Barta bounds for the odd (1,1) level of charges 2 and 1 in a plane at R = 2

An electron in ℝ² has H = −½Δ − 2/r_A − 1/r_B in atomic units, with A and B fixed 2 apart. With ξ = (r_A+r_B)/2 and η = (r_B−r_A)/2, the odd (1,1) state is y f(ξ)g(η), y being the coordinate across the axis, where f has one node and g has one node. We enclose its energy E without any integral.

Bounds are rounded outwards (lower ones down, upper ones up). Gaps come from the printed bounds.

For E = −(1/2)p², 2r_Ar_B(H−E) acts on fg as the sum of
X = −(ξ²−1)∂² − 3ξ∂ + p²(ξ²−1) − 6ξ and Y = −(1−η²)∂² + 3η∂ + p²(1−η²) − 2η.
X's second eigenvalue α and Y's second β grow with p and cancel at this level, so α + β ≥ 0 at some p proves E ≥ −(1/2)p². Barta's inequality, applied between the nodes, keeps them within the ranges of Xf/f and Yg/g for trial functions with the right numbers of nodes. These ratios have poles unless Xf and Yg vanish at the nodes.

From below, take p = 0.878, t = (ξ−1)/(ξ+1) in [0,1), and f = (ξ+1)^(1.92) e^(−0.878ξ)h(t). Then Xf/f has the term (1.756×3.42 − 6)ξ ≥ 0.00552, and the rest is −6.2515 − 4.6464t − [t(1−t)²h″ + (1.5 − 1.672t − 3.34t²)h′]/h. Put h = (t−0.477)exp(∫v dt) with v ≈ 0.2203, which makes Xf vanish at 0.477. That makes the rest
−3.4373 − 0.3155t + 0.3923t² − 0.0485t³,
whose turning and end values are −3.4373 at t = 0, −3.5043 at 0.44 and −3.4091 at 1. Adding the ξ term's 0.00552, α ≥ −3.499.
Put g = (η−0.26)exp(∫v dη) with v = ℓ + (η−0.26)(0.1), where ℓ ≈ 0.4183 has the least degree that makes Yg vanish at 0.26. Then Yg/g = 0.7709 − 2η − 0.7709η² − (1−η²)(0.2539 + 0.0785η + 0.01η²) + 3η(0.3923 + 0.1η) − (−3.0175 − 0.8366η − 0.2η²), the last bracket coming from differentiating the factor (η−0.26). That is
3.5345 − 0.0651η − 0.0270η² + 0.0785η³ + 0.01η⁴,
whose turning and end values are 3.5041 at η = −1, 3.5516 at −0.44, 3.5040 at 0.61 and 3.5309 at 1. So β ≥ 3.503, α + β ≥ 0.004, and E ≥ −(1/2)(0.878)² ≥ −0.3855. Here and below, coefficients are shown rounded, but each step and value uses the exact ones.

From above, take p = 0.869, and f = (ξ+1)^(1.95) e^(−0.869ξ)h(t). Then Xf/f has the term (1.738×3.45 − 6)ξ ≤ −0.0039, and the rest is −6.3141 − 4.7775t − [t(1−t)²h″ + (1.5 − 1.576t − 3.4t²)h′]/h. Put h = (t−0.484)exp(∫v dt) with v ≈ 0.2299, which makes Xf vanish at 0.484. That makes the rest
−3.5598 − 0.3710t + 0.4276t² − 0.0529t³,
whose turning and end values are −3.5598 at t = 0, −3.6452 at 0.48 and −3.5560 at 1. Adding the ξ term's −0.0039, α ≤ −3.559.
Put g = (η−0.26)exp(∫v dη) with v = ℓ + (η−0.26)(0.1), where ℓ ≈ 0.4183 has the least degree that makes Yg vanish at 0.26. Then Yg/g = 0.7552 − 2η − 0.7552η² − (1−η²)(0.2539 + 0.0785η + 0.01η²) + 3η(0.3923 + 0.1η) − (−3.0175 − 0.8366η − 0.2η²)
= 3.5188 − 0.0651η − 0.0113η² + 0.0785η³ + 0.01η⁴,
whose turning and end values are 3.5041 at η = −1, 3.5393 at −0.50, 3.4935 at 0.55 and 3.5309 at 1. So β ≤ 3.540, α + β ≤ −0.019, and E ≤ −(1/2)(0.869)² ≤ −0.3775.

At p = 0.878, α's floor −3.499 becomes −4.19 with the node 0.477 at 0.467 and −3.79 with the node 0.477 at 0.487. At p = 0.878, β's floor 3.503 becomes 3.02 with the node 0.26 at 0.21, 3.13 with the node 0.26 at 0.31 and 3.12 without the coefficient 0.1. Without (ξ+1)^(1.92), Xf/f would fall like −3.366ξ and give no bound.

Tuning p, the nodes and the polynomials in the two exponents, of the listed degrees in t and η, gives these bounds on E. It starts from a fit to the finite-difference results below. The slack is how far the floors lie under α and β at the true p.
degrees | lower | upper | gap/(−E) | slack under α, β | time
1, 1 | −0.400 | −0.367 | 8.6% | 0.02, 0.3 | 50 ms
1, 2 | −0.3846 | −0.3790 | 1.5% | 0.02, 0.02 | 60 ms
2, 3 | −0.38257 | −0.38237 | 0.052% | 0.002, 0.0001 | 50 ms
2, 4 | −0.38257 | −0.38237 | 0.052% | 0.002, 0.0001 | 60 ms
3, 5 | −0.382464 | −0.382451 | 0.0034% | 4×10⁻⁵, 6×10⁻⁶ | 60 ms
4, 7 | −0.38246137 | −0.38246098 | 0.00010% | 5×10⁻⁶, <10⁻⁶ | 80 ms

Finite differences, uncertified, give E ≈ −0.382461 and α = −β ≈ −3.528, with f vanishing at t ≈ 0.480 and g vanishing at η ≈ 0.262.